The vorticity at which a superconducting ring nucleates in a non-uniform field

The linearized Ginzburg–Landau operator H = (−i∇ − A)² acts on the continuum ring 1/3 < r < 1, with ψ = 0 at r = 1/3 and ∂ψ/∂r = −½ψ at r = 1. The field is B = −4 + 12r², in the hole too, so A_φ = −2r + 3r³. Which angular factor e^(imφ) has the lowest level E, and what is E?

Bounds are rounded outwards (lower ones down, upper ones up). Gaps come from the printed numbers.

The enclosed flux is Φ = −2r² + 3r⁴ quanta, and sector m has the potential (m − Φ)²/r². Since −1/3 ≤ Φ ≤ 1, any m < −1 or m > 1 has a higher potential everywhere than the nearer of those two, and can't be lowest. Put r = 1/3 + (2/3)x and call the radial function f(x). For f > 0 obeying the boundary conditions, a sector's lowest level lies within the range of Hf/f (Barta). When its numerator and denominator are expanded in x^j(1 − x)^(n − j), with n the larger degree, Hf/f is a weighted mean of the ratios of their coefficients. Numerical solutions suggest separating the sectors at 6.4.

m = 0: Hf = [−(729 + 1458x)f″ − 1458f′ + (100 + 440x + 144x² − 1568x³ − 1600x⁴ + 1152x⁵ + 1792x⁶ + 512x⁷)f]/(324 + 648x), with f′(1) = −(1/3)f(1).
  f = x(8 − 8x + 8x² − 8x³ + 3x⁴), f′ = 8 − 16x + 24x² − 32x³ + 15x⁴,
  Hf/f = (6232 − 16136x + 70658x² − 60163x³ − 1162x⁴ + 4820x⁵ + 2648x⁶ + 3536x⁷ − 1888x⁸ − 3392x⁹ + 640x¹⁰ + 768x¹¹)/(1296 + 1296x − 1296x² + 1296x³ − 2106x⁴ + 972x⁵).
The ratios are 6232/1296 ≈ 4.81, 52416/15552 ≈ 3.37, 252058/82944 ≈ 3.04, 877919/261792 ≈ 3.35, 2181462/544806 ≈ 4.00, 3738018/784566 ≈ 4.76, 4353858/796230 ≈ 5.47, 3407904/568134 ≈ 6.00, 1752570/278802 ≈ 6.29, 562302/89586 ≈ 6.28, 98172/17010 ≈ 5.77, 6561/1458 ≈ 4.50, all below 6.4.

m = −1: Hf = [−(729 + 2916x + 2916x²)f″ − (1458 + 2916x)f′ + (1936 − 2816x + 1024x² + 5632x³ − 1280x⁴ − 2048x⁵ + 4096x⁶ + 4096x⁷ + 1024x⁸)f]/(324 + 1296x + 1296x²).
  f = x(17 − 17x + 20x² − 38x³ + 44x⁴ − 27x⁵ + 7x⁶), f′ = 17 − 34x + 60x² − 152x³ + 220x⁴ − 162x⁵ + 49x⁶,
  Hf/f = (22288 + 6264x + 244456x² − 287487x³ − 364301x⁴ + 895051x⁵ − 500358x⁶ + 104064x⁷ − 46848x⁸ − 53632x⁹ + 45696x¹⁰ + 8192x¹¹ − 18432x¹² + 512x¹³ + 3584x¹⁴)/(2754 + 8262x + 3240x² − 4212x³ − 4536x⁴ − 486x⁵ + 12150x⁶ − 12960x⁷ + 4536x⁸).
The ratios are 22288/2754 ≈ 8.09, 318296/46818 ≈ 6.80, 2354096/361260 ≈ 6.52, 11247409/1681560 ≈ 6.69, 36709230/5282658 ≈ 6.95, 84319912/11856132 ≈ 7.11, 139724553/19615932 ≈ 7.12, 170586798/24327864 ≈ 7.01, 156090888/22756302 ≈ 6.86, 108275652/15997986 ≈ 6.77, 56889270/8329068 ≈ 6.83, 22057353/3115584 ≈ 7.08, 5884002/791694 ≈ 7.43, 924372/122472 ≈ 7.55, 59049/8748 ≈ 6.75, all above 6.4.

m = 1: Hf = [−(729 + 2916x + 2916x²)f″ − (1458 + 2916x)f′ + (4096 + 4096x + 1024x² − 8192x³ − 8192x⁴ − 2048x⁵ + 4096x⁶ + 4096x⁷ + 1024x⁸)f]/(324 + 1296x + 1296x²).
  f = x(7 − 7x + 10x² − 13x³ + 8x⁴ − 2x⁵), f′ = 7 − 14x + 30x² − 52x³ + 40x⁴ − 12x⁵,
  Hf/f = (6439 − 5832x + 42772x² + 12147x³ − 100246x⁴ + 45576x⁵ + 16896x⁶ + 4608x⁷ − 768x⁸ − 4864x⁹ − 1536x¹⁰ + 2816x¹¹ − 512x¹³)/(567 + 1701x + 810x² − 81x³ − 324x⁴ − 1782x⁵ + 1944x⁶ − 648x⁷).
The ratios are 6439/567 ≈ 11.356, 77875/9072 ≈ 8.584, 475030/65448 ≈ 7.258, 1939281/283257 ≈ 6.846, 5694529/823041 ≈ 6.919, 12147510/1697031 ≈ 7.158, 18775428/2553768 ≈ 7.352, 20950434/2837754 ≈ 7.383, 16792713/2327049 ≈ 7.216, 9593775/1390446 ≈ 6.900, 3859974/588384 ≈ 6.560, 1068957/166941 ≈ 6.403, 191727/28431 ≈ 6.744, 17496/2187 ≈ 8.000, all above 6.4.

So the ground state has m = 0. Polynomials fitted to flatten Hf/f about the numerical energies, checked exactly, for it and for m = −1, which lies about 1.70 higher:
degree | E ≥ | E ≤ | m = −1 level ≥ | ≤ | E's gap/splitting | seconds
3 | 3 | 15 | 5 | 20 | 7.1 | 0.005
4 | 3.8 | 9.7 | 4 | 15 | 3.5 | 0.01
6 | 5.01 | 5.74 | 6.2 | 8.0 | 0.43 | 0.02
8 | 5.319 | 5.383 | 6.95 | 7.15 | 0.038 | 0.02
11 | 5.3486 | 5.3504 | 7.0434 | 7.0500 | 0.0011 | 0.04
15 | 5.349488 | 5.349501 | 7.046611 | 7.046671 | 7.6e-6 | 0.05

The candidate sectors' lowest levels are about 7.047 (m = −1), 5.349 (m = 0) and 7.053 (m = 1).

The lowest sector as B is scaled:
factor | m | lower | upper
0.3 | 0 | 5.1371 | 5.1372
0.55 | 0 | 5.1867 | 5.1868
0.85 | 0 | 5.2847 | 5.2849
1 | 0 | 5.3494 | 5.3496
1.1 | 0 | 5.3984 | 5.3985